Sturmian bounds for LiH₁₂¹⁴⁺ as a centred octahedron with a larger concentric octahedron

Nucleus 1 (charge 3) is at the origin; nuclei 2–7 (charge 1) are 0.64 from the origin along ±x, ±y and ±z; nuclei 8–13 (charge 1) are 1.28 from the origin along ±x, ±y and ±z. They are held fixed. An electron in ℝ³, at distances r₁, …, r₁₃ from them, has H = −½Δ − 3/r₁ − 1/r₂ − … − 1/r₁₃ in atomic units. We enclose its ground energy E.

Bounds are rounded outwards (lower ones down, upper ones up), and the ratios Mv/v up for E's lower bound and down for its upper one. Gaps and percentages of −E come from the printed bounds.

The point group Oh makes the sites within {2–7} and {8–13} equivalent. The table gives the distances Rᵢⱼ, the potential of the other charges Zⱼ, and ⟨H⟩ (rounded up) in each nucleus's own 1s orbital. Distances, overlaps and matrices are shown rounded, but used unrounded.
site | to 1 | to 2–7 | to 8–13 | Σ Zⱼ/Rᵢⱼ | 1s energy
1 | – | 0.64 (×6) | 1.28 (×6) | 14.1 | −17.9
2 | 0.64 | 0.905 (×4), 1.28 | 0.64, 1.43 (×4), 1.92 | 14.8 | −10.4
8 | 1.28 | 0.64, 1.43 (×4), 1.92 | 1.81 (×4), 2.56 | 9.82 | −8.60
Site 1 gives E ≤ −17.9, and merging all 15 units of charge gives E ≥ −112.5.

In the inner product of −½Δ + k²/2, k/rᵢ = Σₙ Pᵢₙ/n, where Pᵢₙ projects on the n² Sturmians of shell n about site i (hydrogen orbitals, all with exponent k). So H ≥ −k²/2 exactly when K = Σ ZᵢPᵢₙ/n is at most k (Birman–Schwinger). Past shell N, replacing 1/n by 1/(N+1) raises K and gives a lower bound on E, while replacing it by 0 gives an upper bound. As Σₙ Pᵢₙ = 1, either leaves a finite matrix.

For N = 1, K ≤ 7.5 + ½Σ ZᵢPᵢ₁, and that sum's nonzero eigenvalues are those of Mᵢⱼ = S(Rᵢⱼ)Zⱼ, with the overlap S(R) = (1+kR)e^(−kR). For a positive v, the top one lies between the least and greatest (Mv)ᵢ/vᵢ (Collatz–Wielandt). At k = 9.1, S(0.64) = 0.020, S(0.905) = 0.0024 and the rest are under 0.0005. Here are M, with its columns summed over equivalent sites, and a v:
M | 1 | 2–7 | 8–13 | v | Mv/v
1 | 3 | 0.121 | 0.001 | 1 | 3.122
2 | 0.061 | 1.010 | 0.020 | 1 | 1.091
8 | <0.001 | 0.020 | 1.000 | 1 | 1.021
So K ≤ 7.5 + 3.122/2 ≤ 9.1, and E ≥ −41.405.
For the upper bound, K ≥ Σ ZᵢPᵢ₁. At k = 3.75, S(0.64) = 0.308, S(0.905) = 0.148, S(1.28) = 0.048, S(1.43) = 0.030, S(1.81) = 0.0088, S(1.92) = 0.0061 and S(2.56) = 0.00072. Here are M, with its columns summed over equivalent sites, and a v:
M | 1 | 2–7 | 8–13 | v | Mv/v
1 | 3 | 1.851 | 0.286 | 7 | 3.793
2 | 0.925 | 1.638 | 0.433 | 3 | 3.796
8 | 0.143 | 0.433 | 1.036 | 0 | –
So K reaches 3.793 ≥ 3.75, and E ≤ −7.03125.

More shells, with k tuned, give these bounds in interval arithmetic. Only functions invariant under Oh are needed, as the ground state is positive.
N | functions | tail 15/(N+1) | lower | upper | gap/(−E) | time
1 | 3 | 15/2 | −40.6 | −7.2 | 184% | 50 ms
2 | 8 | 5 | −25.2 | −10.9 | 79% | 40 ms
3 | 15 | 15/4 | −20.6 | −13.7 | 38% | 30 ms
4 | 24 | 3 | −19.1 | −15.6 | 19% | 40 ms
6 | 56 | 15/7 | −18.39 | −17.74 | 3.6% | 50 ms
8 | 106 | 5/3 | −18.28 | −18.06 | 1.2% | 60 ms
12 | 280 | 15/13 | −18.225 | −18.160 | 0.36% | 0.2 s
16 | 582 | 15/17 | −18.212 | −18.182 | 0.16% | 1.0 s
20 | 1046 | 5/7 | −18.207 | −18.190 | 0.093% | 3.6 s
From N = 12 to 20 the gap falls like N^−2.6. The upper bound passes site 1's −17.9 by N = 8. An uncertified Ritz calculation in 568 Gaussians gives −18.200.

A cut only misprices the weight beyond it. Here, uncertified, are the N = 20 trial state's weights ⟨Pᵢₙ⟩ in percent, the Gaussians' ⟨1/rᵢ⟩ = −∂E/∂Zᵢ, and the same derivative of the N = 2 lower bound.
site | n=1 | 2 | 3 | 4 | 5 | 6 | 7 | n>7 | ⟨1/rᵢ⟩ | at N=2
1 | 69.6 | 26.9 | 3.3 | <0.1 | 0.2 | <0.1 | <0.1 | <0.1 | 3.33 | 6.53
2 | 5.9 | 25.5 | 41.5 | 20.6 | 2.8 | 1.2 | 0.6 | 1.9 | 1.53 | 2.32
8 | 0.1 | 0.9 | 6.0 | 19.7 | 32.0 | 23.2 | 7.6 | 10.5 | 0.782 | 2.20
So ⟨−½Δ⟩ ≈ −18.20 + 3×3.33 + 6×1.53 + 6×0.782 ≈ 5.7. Cutting only some sites from 16 shells to 2 drops the lower bound from −18.22 to −22.42 for {8–13} (23% of −E), −19.12 for {2–7} (4.9%) and −18.22 for {1} (the same to these digits).

Changing the charge of {8–13}, at N = 16:
charge | E
0.25 | [−14.688, −14.671]
0.5 | [−15.862, −15.841]
0.75 | [−17.037, −17.011]
1 | [−18.212, −18.182]
1.25 | [−19.387, −19.353]
1.5 | [−20.562, −20.524]
E is concave in it, with slope −6⟨1/r₈⟩. So the chords from 1 to 0.25 and 1.5 prove 0.77 ≤ ⟨1/r₈⟩ ≤ 0.794.